The Neumann gap of a polyomino of 15 squares

· A B · · · ·
· · C · D · ·
E F G H I J K
· L M N · · ·
· O · · · · ·

With ∂ψ/∂n = 0 on the boundary of these 15 unit squares, the continuum −∇² has λ₁ = 0. Bound λ₂. Does the Payne–Weinberger bound for convex regions survive?

Bounds are rounded outwards (lower ones down, upper ones up). Widths and ratios come from the printed bounds.

Let m be the mean of ψ on a square. Over adjacent pairs, Σ(m − m′)² ≤ ∫|∇ψ|², and the variance within the squares is at most ∫|∇ψ|²/π². Adding the variances between and within them gives 1/λ₂ ≤ 1/a + 1/π², where a is the gap of the squares' graph Laplacian.

Dropping FL and HN leaves a tree. Join every pair of squares by its path. By Cauchy–Schwarz, 15/a is at most the largest total length of the paths through one link.

link | smaller side | sizes | each side's summed distances to it | total length
GH | DHIJK | 5, 10 | 8, 17 | 5×10 + 10×8 + 5×17 = 215
HI | DIJK | 4, 11 | 4, 27 | 4×11 + 11×4 + 4×27 = 196
GM | LMNO | 4, 11 | 4, 22 | 4×11 + 11×4 + 4×22 = 176
CG | ABC | 3, 12 | 3, 24 | 3×12 + 12×3 + 3×24 = 144
IJ | JK | 2, 13 | 1, 39 | 2×13 + 13×1 + 2×39 = 117
BC | AB | 2, 13 | 1, 36 | 2×13 + 13×1 + 2×36 = 111
LM | LO | 2, 13 | 1, 34 | 2×13 + 13×1 + 2×34 = 107
FG | EF | 2, 13 | 1, 27 | 2×13 + 13×1 + 2×27 = 93
JK | K | 1, 14 | 0, 52 | 14 + 52 = 66
AB | A | 1, 14 | 0, 49 | 14 + 49 = 63
LO | O | 1, 14 | 0, 47 | 14 + 47 = 61
DI | D | 1, 14 | 0, 41 | 14 + 41 = 55
EF | E | 1, 14 | 0, 40 | 14 + 40 = 54
MN | N | 1, 14 | 0, 36 | 14 + 36 = 50

So a ≥ 3/43 and λ₂ ≥ 0.0692. The full Laplacian has the diagonal (1, 2, 2, 1, 1, 3, 4, 3, 3, 2, 1, 3, 3, 2, 1). With 0.143 taken off it, the pivots are 0.857, 0.690, 0.408, 0.857, 0.857, 1.69, 0.814, 1.63, 1.08, 0.928, −0.221, 2.05, 1.31, 2.14, 0.023. Only K's is negative, so a > 0.143 and λ₂ ≥ 0.140. From above, try a bilinear ψ with these corner values:

  · −12 −11 −11   ·   ·   ·   ·
  · −12 −10  −9  12  11   ·   ·
 −7  −7  −6  −3   8  13  19  21
 −7  −7  −5  −1   4  14  19  21
  ·  −6  −5  −1   0   ·   ·   ·
  ·  −6  −6   ·   ·   ·   ·   ·

Summed from A to O, ∫|∇ψ|² = (16 + 16 + 178 + 66 + 0 + 16 + 88 + 426 + 376 + 184 + 24 + 16 + 96 + 94 + 4)/6 = 800/3, ∫ψ² = (4564 + 3790 + 1852 + 4380 + 1764 + 1414 + 550 + 348 + 3604 + 9598 + 14412 + 1198 + 372 + 52 + 1192)/36 = 24545/18 and ∫ψ = −1/2. Without its mean, ψ gives λ₂ ≤ 0.196. On triangles of diameter h, Crouzeix–Raviart elements with Liu's correction, and conforming linear ones, give these lower and upper bounds:

h | edges | lower | upper | width/upper | time
1 | 104 | 0.154 | 0.200 | 23% | 7 ms
1/2 | 388 | 0.166 | 0.186 | 11% | 10 ms
1/4 | 1496 | 0.1720 | 0.1794 | 4.1% | 30 ms
1/8 | 5872 | 0.1742 | 0.1772 | 1.7% | 0.2 s (also bounding λ₃ to λ₆)

The farthest corners are 7 apart across and 1 in height. For a convex region, Payne and Weinberger would give λ₂ ≥ π²/50 = 0.197. Here that is false: it is 1.11 times the upper bound 0.1772, and the bilinear trial state already refutes it.